A moment hierarchy for spins 2 on a ring of 6 with a dangling site on each vertex

All 12 sites have spin s = 2. H = Σ J Sᵢ·Sⱼ over 12 bonds:
J = 3 on 1–2, 1–6, 2–3, 3–4, 4–5, 5–6
J = 1 on 1–7, 2–8, 3–9, 4–10, 5–11, 6–12
It has 2.4×10⁸ states and 12 site symmetries. Enclose its ground-state energy E₀.

Bounds are rounded outwards (lower ones down, upper ones up). Gaps and percentages come from the printed bounds.

Luttinger–Tisza. As a matrix, J + diag(μ) ⪰ 0 for μ = 7 on {1…6} and 1 on {7…12}. Then H + ½Σ μSᵢ² is a sum of squares, and E₀ ≥ −½Σ μ s(s+1) = −½(6×7×6 + 6×1×6) ≥ −144.00. With s² instead, unentangled states have ⟨H⟩ ≥ −96.00.

Or split H into solvable pieces and their symmetry images, and add up the minima. S(A) sums the spins on the sites A:
  S₁·S(2,6,7) ≥ −2×(6 + 1) = −14; likewise S₂·S(1,3,8), S₃·S(2,4,9), S₄·S(3,5,10), S₅·S(4,6,11) and S₆·S(1,5,12)
  0.5 S₁·S(2,6) ≥ −0.5×2×(4 + 1) = −5; likewise S₂·S(1,3), S₃·S(2,4), S₄·S(3,5), S₅·S(4,6) and S₆·S(1,5)
Pairs in several pieces get their full J: 2×1 + 2×0.5 = 3 on 1–2 (and pairs equivalent by symmetry). So E₀ ≥ −6×14 − 6×5 = −114. Luttinger–Tisza's optimum would make S₁·S(2,6,7) ≈ −18.0, below its minimum.

From above, couple spins of sizes a and b to c (a ⊗ b → c), step by step. In a coupled state Sᵢ acts as gᵢS(A) (projection theorem), with g = 1 at first. Joining A to B adds the energy K times the product S(A)·S(B), where K = Σ J gᵢgⱼ over the bonds between them:
  Align S(1,3,8) to 6: g = 1/3.
  Align S(4,6,11) to 6: g = 1/3.
  Align S(7,9) to 4: g = 1/2.
  Align S(10,12) to 4: g = 1/2.
  S(4,6,11) with S₅, 6 ⊗ 2 → 4: product (20 − 42 − 6)/2 = −14, K = 2×3×(1/3) + 1×(1/3) = 7/3, energy −98/3; g scales by (42 − 14)/20 = 7/5 and −2/5.
  S(1,3,8) with S₂, 6 ⊗ 2 → 4: product (20 − 42 − 6)/2 = −14, K = 2×3×(1/3) + 1×(1/3) = 7/3, energy −98/3; g scales by (42 − 14)/20 = 7/5 and −2/5.
  S(1,2,3,8) with S(10,12), 4 ⊗ 4 → 8: product (72 − 20 − 20)/2 = 16, K = 0, energy 0; g scales by 1/2 and 1/2.
  S(4,5,6,11) with S(7,9), 4 ⊗ 4 → 8: product (72 − 20 − 20)/2 = 16, K = 0, energy 0; g scales by 1/2 and 1/2.
  S(1,2,3,8,10,12) with S(4,5,6,7,9,11), 8 ⊗ 8 → 0: product (0 − 72 − 72)/2 = −72, K = 2×3×(7/30)×(7/30) + 4×1×(7/30)×(1/4) = 0.56, energy −40.32.
So E₀ ≤ −2×98/3 − 40.32 = −7924/75, with S = 0.

Matrix-product states of spin 0 keeping 10, 30, 100 and 300 multiplets (6 s) certify E₀ ≤ −108.57, −109.17, −109.201 and −109.201. From below, minimize ⟨H⟩ over moments that obey ⟨O†O⟩ ≥ 0 for O in a growing span of operators, and two commutator conditions that any ground state meets. Quadratics are Sᵢ·Sⱼ, Sᵢ×Sⱼ and the symmetric traceless tensors SᵢᵃSⱼᵇ (also with i = j). Gaps are relative to the best trial energy, −109.201:
  the identity and the 12 spins, which is Luttinger–Tisza with the best μ (10 moments, <0.1 s): E₀ ≥ −144.00, gap 32%
  + quadratics on the 12 bonds (54 moments, <0.1 s): E₀ ≥ −110.72, gap 1.4%
  + quadratics on 30 pairs within distance 2 (131 moments, 0.1 s): E₀ ≥ −109.66, gap 0.42%
  + quadratics on all 66 pairs (232 moments, 0.3 s): E₀ ≥ −109.44, gap 0.22%
  + ⟨[H, Sᵢ·Sⱼ×Sₖ]⟩ = 0 (232 moments, 0.2 s): E₀ ≥ −109.43, gap 0.21%
  + ⟨[O†, [H, O]]⟩ ≥ 0 (232 moments, 0.8 s): E₀ ≥ −109.39, gap 0.17%
  + Sᵢ(Sⱼ·Sₖ) and Sᵢ·Sⱼ×Sₖ on connected sites (470 moments, 1 s): E₀ ≥ −109.224, gap 0.021%
So −9.1020 ≤ E₀/12 ≤ −9.1000. Entanglement gains at least −96 + 109.201 = 13.201, and the enclosure's width, 0.023, is 0.17% of that.

The quadratics gain 34.56 in reaching −109.44. That bound falls to −112.04 (8% of the gain lost) without Sᵢ·Sⱼ, falls to −130.40 (61% of the gain lost) without Sᵢ×Sⱼ and barely changes without the tensors.

Uncertified mean ⟨Sᵢ·Sⱼ⟩ in the last relaxation (trial state in brackets), for 60 of the 66 pairs:
  distance 1: −4.62 (−4.62) on 6 pairs like 1–2, −4.34 (−4.34) on 6 pairs like 1–7
  distance 2: 3.70 (3.70) on 6 pairs like 1–3, 3.81 (3.81) on 12 pairs like 1–8
  distance 3: −3.61 (−3.61) on 3 pairs like 1–4, −3.74 (−3.75) on 12 pairs like 1–9, −4.49 (−4.49) on 6 pairs like 7–8
  distance 4: 3.65 (3.66) on 6 pairs like 1–10
  distance 5: −4.29 (−4.30) on 3 pairs like 7–10
The pieces' gap of 4.4% arises as the trial state's unrounded correlations give S₁·S(2,6,7) ≈ −13.58 against −14 and 0.5 S₁·S(2,6) ≈ −4.62 against −5.

With ⟨H⟩ at most the trial energy, quadratics and commutators certify that in any ground state ⟨Sᵢ·Sⱼ⟩, averaged over the 6 pairs like 1–7, is in [−4.41, −4.24], below the unentangled limit −4. Likewise S(S+1) ≤ 2.8, so the total spin is at most 1. As no loop is frustrated, Lieb–Mattis does better, and gives exactly 0.